Concavity in a coupling for the Bose–Hubbard model on a square

The bonds ⟨ij⟩ are 1–2, 1–4, 2–3, 3–4. N bosons have H = −Σ t(bᵢ†bⱼ + bⱼ†bᵢ) + Σ U nᵢ(nᵢ − 1)/2. Bound the lowest eigenvalue E(U) over the whole range given, and at its midpoint the ground-state mean O of dH/dU, which is Σ nᵢ(nᵢ − 1)/2.
  (a) N = 4; t = 1; −3 ≤ U ≤ −1
  (b) N = 4; t = 3; −3 ≤ U ≤ −1
  (c) N = 4; t = 1; 1 ≤ U ≤ 5

Bounds are rounded outwards (lower ones down, upper ones up). Percentages come from the rounded numbers as printed.

(a) Use the symmetric wavefunction ψ of the N positions, labelled by the sites' occupations. A hop from a site with n bosons then carries a factor n. No off-diagonal element is positive, so by Perron–Frobenius some ground state is nonnegative and has every symmetry. Up to the site permutations (1 2 3 4) and (1 3), the amplitudes (with their weights) are ψ₁ on 4000 (4), ψ₂ on 3100 (32), ψ₃ on 3010 (16), ψ₄ on 2200 (24), ψ₅ on 2110 (96), ψ₆ on 2101 (48), ψ₇ on 2020 (12), ψ₈ on 1111 (24). The weight w counts the configurations that share an amplitude, times N!/Π nᵢ!. H is symmetric for the squared norm Σ wψ², and ⟨H⟩ = Σ wψ(Hψ)/Σ wψ². On the amplitudes, H acts as
  (Hψ)₁ = 6Uψ₁ − 8ψ₂
  (Hψ)₂ = −ψ₁ + 3Uψ₂ − ψ₃ − 3ψ₄ − 3ψ₆
  (Hψ)₃ = −2ψ₂ + 3Uψ₃ − 6ψ₅
  (Hψ)₄ = −4ψ₂ + 2Uψ₄ − 4ψ₅
  (Hψ)₅ = −ψ₃ − ψ₄ + Uψ₅ − 3ψ₆ − ψ₇ − 2ψ₈
  (Hψ)₆ = −2ψ₂ − 6ψ₅ + Uψ₆
  (Hψ)₇ = −8ψ₅ + 2Uψ₇
  (Hψ)₈ = −8ψ₅

For any positive ψ, the lowest level is a weighted average of the entry-by-entry ratios Hψ/ψ, as the overlap of ψ with that nonnegative ground state shows. So the least ratio is a lower bound (Barta). Barta's bound at the two ends:
  at U = −3, ψ = (39, 5, 2, 2, 1, 1, 1, 1) gives Hψ = (−742, −95, −34, −36, −13, −19, −14, −8) and E ≥ −742/39 ≥ −19.03
  at U = −1, ψ = (26, 13, 10, 10, 7, 8, 7, 6) gives Hψ = (−260, −129, −98, −100, −70, −76, −70, −56) and E ≥ −10
A minimum of linear functions is concave, so in between E lies above the chord through these bounds: E ≥ −5.485 + 4.515U.

The trial state (14, 3, 1, 1, 0, 1, 0, 0) gives
  E ≤ [−1344 − 2016 − 96 − 288 − 288 + (4704 + 864 + 48 + 48 + 48)U]/(784 + 288 + 16 + 24 + 48) = (−4032 + 5712U)/1160,
so −14.515 ≤ E(−2) ≤ −13.32. The midpoint's ground state is a trial state at both ends, so E(midpoint ± s) ≤ E(midpoint) ± sO. Thus (−10 + 13.32) ≤ O ≤ (−13.32 + 19.03), or 3.320 ≤ O ≤ 5.710. Numerically (uncertified) E(−2) ≈ −13.613 and O ≈ 4.898, so the range is 49% of |O|.

(b) Now
  (Hψ)₁ = 6Uψ₁ − 24ψ₂
  (Hψ)₂ = −3ψ₁ + 3Uψ₂ − 3ψ₃ − 9ψ₄ − 9ψ₆
  (Hψ)₃ = −6ψ₂ + 3Uψ₃ − 18ψ₅
  (Hψ)₄ = −12ψ₂ + 2Uψ₄ − 12ψ₅
  (Hψ)₅ = −3ψ₃ − 3ψ₄ + Uψ₅ − 9ψ₆ − 3ψ₇ − 6ψ₈
  (Hψ)₆ = −6ψ₂ − 18ψ₅ + Uψ₆
  (Hψ)₇ = −24ψ₅ + 2Uψ₇
  (Hψ)₈ = −24ψ₅

Barta's bound at the two ends:
  at U = −3, ψ = (26, 13, 10, 10, 7, 8, 7, 6) gives Hψ = (−780, −387, −294, −300, −210, −228, −210, −168) and E ≥ −30
  at U = −1, ψ = (52, 42, 39, 39, 35, 36, 36, 33) gives Hψ = (−1320, −1074, −999, −1002, −899, −918, −912, −840) and E ≥ −334/13 ≥ −25.70
The chord gives E ≥ −23.55 + 2.15U.

The trial state (11, 7, 6, 6, 5, 5, 5, 4) gives
  E ≤ [−7392 − 33600 − 12672 − 20736 − 57600 − 31680 − 7200 − 11520 + (2904 + 4704 + 1728 + 1728 + 2400 + 1200 + 600)U]/(484 + 1568 + 576 + 864 + 2400 + 1200 + 300 + 384) = (−182400 + 15264U)/7776,
so −27.850 ≤ E(−2) ≤ −27.38. The ends then give (−25.7 + 27.38) ≤ O ≤ (−27.38 + 30), or 1.680 ≤ O ≤ 2.620. Numerically E(−2) ≈ −27.410 and O ≈ 1.979, so the range is 47% of |O|.

(c) Now
  (Hψ)₁ = 6Uψ₁ − 8ψ₂
  (Hψ)₂ = −ψ₁ + 3Uψ₂ − ψ₃ − 3ψ₄ − 3ψ₆
  (Hψ)₃ = −2ψ₂ + 3Uψ₃ − 6ψ₅
  (Hψ)₄ = −4ψ₂ + 2Uψ₄ − 4ψ₅
  (Hψ)₅ = −ψ₃ − ψ₄ + Uψ₅ − 3ψ₆ − ψ₇ − 2ψ₈
  (Hψ)₆ = −2ψ₂ − 6ψ₅ + Uψ₆
  (Hψ)₇ = −8ψ₅ + 2Uψ₇
  (Hψ)₈ = −8ψ₅

Barta's bound at the two ends:
  at U = 1, ψ = (17, 27, 31, 32, 41, 39, 38, 49) gives Hψ = (−114, −180, −207, −208, −275, −261, −252, −328) and E ≥ −275/41 ≥ −6.71
  at U = 5, ψ = (1, 4, 7, 7, 18, 14, 11, 42) gives Hψ = (−2, −11, −11, −18, −61, −46, −34, −144) and E ≥ −24/7 ≥ −3.43
The chord gives E ≥ −7.53 + 0.82U.

The trial state (1, 3, 4, 4, 8, 7, 6, 14) gives
  E ≤ [−96 − 3648 − 3456 − 4224 − 48384 − 18144 − 4608 − 21504 + (24 + 864 + 768 + 768 + 6144 + 2352 + 864)U]/(4 + 288 + 256 + 384 + 6144 + 2352 + 432 + 4704) = (−104064 + 11784U)/14564,
so −5.070 ≤ E(3) ≤ −4.71. The ends then give (−3.43 + 4.71)/2 ≤ O ≤ (−4.71 + 6.71)/2, or 0.640 ≤ O ≤ 1.000. Numerically E(3) ≈ −4.721 and O ≈ 0.816, so the range is 44% of |O|.